Closed walks for free fermions on the infinite star lattice

Each site has one fermion mode, and the number of particles is free. Letters name the sites of a cell, subscripts give the cell's coordinates, and H is the sum of h over all translations. Enclose the ground-state energy per cell, e₀, for
  (a) h = (−2a₀₀†b₀₀ − 2a₀₀†c₀₀ − 2b₀₀†c₀₀ − 2d₀₀†f₀₀ − 2d₀₀†g₀₀ − 2f₀₀†g₀₀ − a₀₀†d₀₀ − f₀₀†b₁₀ − g₀₀†c₀₁ + h.c.)
  (b) h = (−a₀₀†b₀₀ − a₀₀†c₀₀ − b₀₀†c₀₀ − d₀₀†f₀₀ − d₀₀†g₀₀ − f₀₀†g₀₀ − a₀₀†d₀₀ − f₀₀†b₁₀ − g₀₀†c₀₁ + h.c.)
  (c) h = (−a₀₀†b₀₀ − a₀₀†c₀₀ − b₀₀†c₀₀ − d₀₀†f₀₀ − d₀₀†g₀₀ − f₀₀†g₀₀ − a₀₀†d₀₀ − f₀₀†b₁₀ − g₀₀†c₀₁ + h.c.) + a₀₀†a₀₀ + b₀₀†b₀₀ + c₀₀†c₀₀ + d₀₀†d₀₀ + f₀₀†f₀₀ + g₀₀†g₀₀
  (d) h = (−2a₀₀†b₀₀ − 2a₀₀†c₀₀ − 2b₀₀†c₀₀ − 2d₀₀†f₀₀ − 2d₀₀†g₀₀ − 2f₀₀†g₀₀ − a₀₀†d₀₀ − f₀₀†b₁₀ − g₀₀†c₀₁ + h.c.) + a₀₀†a₀₀ + b₀₀†b₀₀ + c₀₀†c₀₀ + d₀₀†d₀₀ + f₀₀†f₀₀ + g₀₀†g₀₀

Bounds, including intermediate ones, are rounded outwards (lower ones down, upper ones up). Percentages come from the rounded numbers as printed.

(a) Let T be the one-particle matrix, with traces per cell. Filling its negative levels gives e₀ = (tr T − S)/2, with S = tr |T|. S is bounded through the traces of powers of T, which are sums over closed walks. Here tr T = 0. Applied to each site's unit vector, T, T² and T³ give the nonzero amplitudes (with × marking repeats)
  site a (and b, c, d, f, g, in another order): {−2 ×2, −1}, {2 ×4, 4 ×2, 9}, {−28 ×2, −17, −16, −4 ×8, −2 ×2}
Their squared norms add up to tr T² = 6·9 = 54, tr T⁴ = 6·129 = 774 and tr T⁶ = 6·2249 = 13494. By Hölder's inequality, √((tr T²)³/tr T⁴) ≤ S ≤ √(n tr T²) for n sites. That is √(54³/774) ≤ S ≤ √(6·54), or 14.2633 ≤ S ≤ 18.

By the rows' sums of absolute values, every level has a size x between 0 and 5. Sum over the levels a polynomial that is nonnegative there, and whose only odd power is x:
  (2x − 5)²(5 − x)(x + 10) = −4x⁴ + 275x² − 1125x + 1250, so S ≤ (−4·774 + 275·54 + 1250·6)/1125 = 6418/375 ≤ 17.1147
  (x² − 6x + 8)²(x² + 12x + 44) = x⁶ − 48x⁴ + 1200x² − 3456x + 2816, so S ≤ (13494 − 48·774 + 1200·54 + 2816·6)/3456 = 9673/576 ≤ 16.7935
  x(x − 3)²(5 − x)(11x² + 121x + 384) = −11x⁶ + 518x⁴ − 9531x² + 17280x, so S ≥ (11·13494 − 518·774 + 9531·54)/17280 = 2731/180 ≥ 15.1722
Finally, e₀ = −S/2.

Hence −8.3968 ≤ e₀ ≤ −7.5861, a gap of 11% of the upper bound's depth below the spectrum's mean (at 0). A grid of wavevectors gives −8.223 (uncertified).

(b) Here tr T = 0. Applied to each site's unit vector, T, T² and T³ give the nonzero amplitudes
  site a (and b, c, d, f, g): {−1 ×3}, {1 ×6, 3}, {−5 ×3, −2, −1 ×10}
So tr T² = 6·3 = 18, tr T⁴ = 6·15 = 90 and tr T⁶ = 6·89 = 534. By Hölder's inequality, √(18³/90) ≤ S ≤ √(6·18), or 8.0498 ≤ S ≤ 10.3924.

Now x ≤ 3:
  (2x − 3)²(3 − x)(x + 6) = −4x⁴ + 99x² − 243x + 162, so S ≤ (−4·90 + 99·18 + 162·6)/243 = 266/27 ≤ 9.8519
  (2x² − 7x + 5)²(4x² + 28x + 59) = 16x⁶ − 272x⁴ + 2211x² − 3430x + 1475, so S ≤ (16·534 − 272·90 + 2211·18 + 1475·6)/3430 ≤ 9.5371
  x(x − 2)²(3 − x)(7x² + 49x + 100) = −7x⁶ + 131x⁴ − 1012x² + 1200x, so S ≥ (7·534 − 131·90 + 1012·18)/1200 = 8.47
Finally, e₀ = −S/2.

Hence −4.7686 ≤ e₀ ≤ −4.235, a gap of 13% of the upper bound's depth below the spectrum's mean (at 0). A grid of wavevectors gives −4.447.

(c) Here tr T = 6. Applied to each site's unit vector, T, T² and T³ give the nonzero amplitudes
  site a (and b, c, d, f, g): {−1 ×3, 1}, {−2, −1 ×2, 1 ×4, 4}, {−8, −5 ×2, −1 ×6, 2 ×4, 8}
So tr T² = 6·4 = 24, tr T⁴ = 6·26 = 156 and tr T⁶ = 6·200 = 1200. By Hölder's inequality, √(24³/156) ≤ S ≤ √(6·24), or 9.4135 ≤ S ≤ 12.

Now x ≤ 4:
  (x − 2)²(4 − x)(x + 8) = −x⁴ + 44x² − 144x + 128, so S ≤ (−156 + 44·24 + 128·6)/144 = 139/12 ≤ 11.5834
  (x² − 4x + 3)²(x² + 8x + 19) = x⁶ − 23x⁴ + 235x² − 384x + 171, so S ≤ (1200 − 23·156 + 235·24 + 171·6)/384 = 713/64 ≤ 11.1407
  x(2x − 5)²(4 − x)(36x² + 324x + 845) = −144x⁶ + 4504x⁴ − 56325x² + 84500x, so S ≥ (144·1200 − 4504·156 + 56325·24)/84500 ≥ 9.7275
Finally, e₀ = (6 − S)/2.

Hence −2.5704 ≤ e₀ ≤ −1.8637, a gap of 15% of the upper bound's depth below the spectrum's mean (at 3). A grid of wavevectors gives −2.447.

(d) Here tr T = 6. Applied to each site's unit vector, T, T² and T³ give the nonzero amplitudes
  site a (and b, c, d, f, g): {−2 ×2, −1, 1}, {−2, 2 ×4, 10}, {−22 ×2, −20, −4 ×4, −2 ×2, 2 ×4, 12}
So tr T² = 6·10 = 60, tr T⁴ = 6·120 = 720 and tr T⁶ = 6·1600 = 9600. By Hölder's inequality, √(60³/720) ≤ S ≤ √(6·60), or 17.3205 ≤ S ≤ 18.9737.

Now x ≤ 6:
  (x − 3)²(6 − x)(x + 12) = −x⁴ + 99x² − 486x + 648, so S ≤ (−720 + 99·60 + 648·6)/486 = 506/27 ≤ 18.7408
  (x² − 6x + 8)²(x² + 12x + 44) = x⁶ − 48x⁴ + 1200x² − 3456x + 2816, so S ≤ (9600 − 48·720 + 1200·60 + 2816·6)/3456 = 37/2 = 18.5
Finally, e₀ = (6 − S)/2.

Hence −6.25 ≤ e₀ ≤ −5.6602, a gap of 6.8% of the upper bound's depth below the spectrum's mean (at 3). A grid of wavevectors gives −6.223.